Error bounds on the C3–C4 spin correlation in CH₂CHCHCHCHCHCHNH

C₇H₉N is the planar all-trans zigzag CH₂–CH–CH–CH–CH–CH–CH–NH, numbered 1 to 8 in that order. Its chain bonds lie in the yz plane at ±30° to +y, with the even atoms towards +z, and all its angles are 120°, with the zigzag continued by the H on N8. It has C1–C2 = 1.35, C2–C3 = 1.45, C3–C4 = 1.36, C4–C5 = 1.45, C5–C6 = 1.36, C6–C7 = 1.46, C7–N8 = 1.28, C–H = 1.09 and N–H = 1.01 Å. Ĥ is the Coulomb Hamiltonian of 8 π electrons (50 more are frozen) in 8 orbitals: π₁² π₂² π₃² π₄² of Hartree–Fock (RHF) in cc-pVDZ, and the 4 virtual π combinations closest to the STO-3G space. Its rounded integrals define a finite-basis problem, not the continuum one. Energies are in mEh, with totals counted from E(RHF) = −324.718 Eh. The Fock levels are π₁ −488 (19% each on C6 and C7), π₂ −451 (20% each on C3 and N8), π₃ −381, π₄ −286 (21% on C6), π₅ 145 (19% on C3), π₆ 257, π₇ 355 and π₈ 417. Percentages are uncertified weights of orbitals on atoms and, below, of vectors in excitations i → a of the RHF determinant (only the largest are listed).

ψ is the lowest of 1764 ¹A′ states (in Cs), and A is the C3–C4 spin correlation, the scalar product of the π spins on the two atoms. Operators are projected on these states. Atomic orbitals are the valence STO-3G functions, projected on the active orbitals and Löwdin-orthogonalized. Enclose ⟨A⟩ in ψ from the means E, a and standard deviations σ, Δ of Ĥ, A in trial states φ: configuration interaction truncated by excitation rank. A sharp floor under the second level may be used. Bounds are rounded outwards. Widths are taken from the printed bounds; other table entries, intermediate steps and diagnostics use unrounded values.

As an exception, ratios quoted in the text come from the printed numbers. Bounds on sin θ are rounded up, and the worst-case cos θ down.

On the ¹A′ states, verified factorizations give A₋ = −0.75 ≤ A ≤ A₊ = 0.25. The determinant's Δ² = 0.369² is 5.3% π₂ π₄ → π₅ π₈ and 4.1% π₁ π₄ → π₅ π₈, and its σ² = 274² is 6.1% π₃ π₄ → π₅ π₆, 6.1% π₁ π₄ → π₅ π₈ and 4.9% π₂ π₃ → π₆ π₇. The second ¹A′ level (24% π₄² → π₅²), rounded down, is β = 164. A verified Cholesky factorization of Ĥ − β plus a rank-one term proves that only ψ lies below it (this step needs the whole matrix, and is not timed below).

Write ψ = φ cos θ + χ sin θ, with χ ⊥ φ. Any admixture of levels above β adds to the spread of φ's energy, so (Temple, Eckart) tan θ ≤ σ/(β − E), which for CISD is 111.2/(164 + 94.7): at worst, sin θ = 0.395 and cos θ = 0.9186. If B ⪰ 0 has mean b in φ, Cauchy–Schwarz gives ⟨B⟩ ≥ ⟨ψ|B|φ⟩²/b ≥ (b cos θ − Δ sin θ)²/b for a positive bracket (Weinhold). Here a = −0.391 and Δ = 0.3811. For B = A + 0.75 the bracket is 0.359×0.9186 − 0.3811×0.395 = 0.179, so ⟨A⟩ ≥ −0.75 + 0.179²/0.359 ≈ −0.67. For B = 0.25 − A the bracket is 0.641×0.9186 − 0.3811×0.395 = 0.438, so ⟨A⟩ ≤ 0.25 − 0.438²/0.641 ≈ −0.05.

The same steps for each trial state, with the milliseconds taken to find it, give:
φ | dimension | ms | E | σ | a | Δ | sin θ ≤ | lower | upper
RHF | 1 | <0.1 | 0.0 | 274 | −0.293 | 0.369 | 0.859 | A₋ | A₊
CISD | 153 | 0.9 | −94.7 | 111 | −0.391 | 0.381 | 0.395 | −0.67 | −0.05
CISDT | 569 | 11 | −95.3 | 109 | −0.394 | 0.381 | 0.389 | −0.66 | −0.05
CISDTQ | 1195 | 120 | −103.9 | 26.8 | −0.410 | 0.380 | 0.0995 | −0.49 | −0.33
CISDTQ5 | 1611 | 290 | −103.9 | 24.9 | −0.410 | 0.380 | 0.0925 | −0.48 | −0.33
CISDTQ56 | 1747 | 360 | −104.2 | 3.24 | −0.411 | 0.380 | 0.0121 | −0.421 | −0.401

The RHF value, −0.29305, is first excluded by CISDTQ, and CISDTQ56 proves that correlation in this space lowers ⟨A⟩ by 0.107 to 0.128. ⟨A⟩ is negative, as CISD is the first to prove. Since separable states of two orbitals cannot go below −1/4, these two are entangled. The width at CISDTQ56 is 17% of 0.118, the distance from RHF's −0.293 to the uncertified true −0.411.

Diagonalization (uncertified) gives E₀ = −104.19 and ⟨A⟩ = −0.4113, and locates the slack. For some of the trial states, the table compares the bound on sin θ that an exact E₀ would allow with the true value, and then shows what the error χ is made of and how much it changes ⟨A⟩:
φ | E − E₀ | Eckart's √((E − E₀)/(β − E₀)) | true sin θ | χ | unsigned cosine of χ and (A − a)φ | linear term, sin 2θ ⟨χ, Aφ⟩ | ⟨A⟩ − a
CISD | 9.5 | 0.19 | 0.094 | 76% quadruples | 0.27 | −0.019 | −0.020
CISDT | 8.8 | 0.19 | 0.088 | 85% quadruples | 0.26 | −0.017 | −0.018
CISDTQ | 0.34 | 0.036 | 0.013 | 71% 6-fold excitations | 0.12 | −0.0012 | −0.0012
CISDTQ5 | 0.28 | 0.033 | 0.012 | 93% 6-fold excitations | 0.11 | −0.00092 | −0.00092
CISDTQ56 | 0.0035 | 0.0037 | 0.0011 | 65% 8-fold excitations | 0.025 | −2.0×10⁻⁵ | −2.0×10⁻⁵

At CISDT, the bound on sin θ is 4.4 times the truth: it allows for an error only 268 above E₀, while the root-mean-square excitation is 1240. For CISDT, (A − a)φ is 71% doubles and χ mainly quadruples, and taking the two as parallel overstates the linear term 3.8-fold.

With CISDTQ56's sin θ ≤ 0.0121, the same quantity at some other places is bounded too:
place | range | RHF | a | Δ | lower | upper
C1–C2 | [−0.75, 0.25] | −0.33 | −0.458 | 0.369 | −0.467 | −0.448
C2–C3 | [−0.75, 0.25] | −0.044 | −0.073 | 0.339 | −0.081 | −0.064
C4–C5 | [−0.75, 0.25] | −0.047 | −0.077 | 0.342 | −0.086 | −0.069
C5–C6 | [−0.75, 0.25] | −0.296 | −0.416 | 0.379 | −0.426 | −0.406
C6–C7 | [−0.75, 0.25] | −0.039 | −0.063 | 0.333 | −0.071 | −0.054
C7–N8 | [−0.75, 0.25] | −0.327 | −0.461 | 0.368 | −0.470 | −0.452
C1–C3 | [−0.75, 0.25] | −5×10⁻⁵ | 0.038 | 0.254 | 0.031 | 0.045

This proves the order {C7–N8, C1–C2} < {C5–C6, C3–C4} < {C4–C5, C2–C3, C6–C7} < C1–C3.

Varying C3–C4, with new orbitals, CISDTQ56 gives:
C3–C4 | β − E | σ | sin θ ≤ | range | a | Δ | lower | upper
1.20 Å | 306 | 2.86 | 0.00934 | [−0.75, 0.25] | −0.410 | 0.378 | −0.418 | −0.402
1.36 Å | 268 | 3.24 | 0.0121 | [−0.75, 0.25] | −0.411 | 0.380 | −0.421 | −0.401
1.50 Å | 236 | 3.58 | 0.0152 | [−0.75, 0.25] | −0.411 | 0.384 | −0.423 | −0.399
1.60 Å | 218 | 3.81 | 0.0175 | [−0.75, 0.25] | −0.410 | 0.387 | −0.424 | −0.396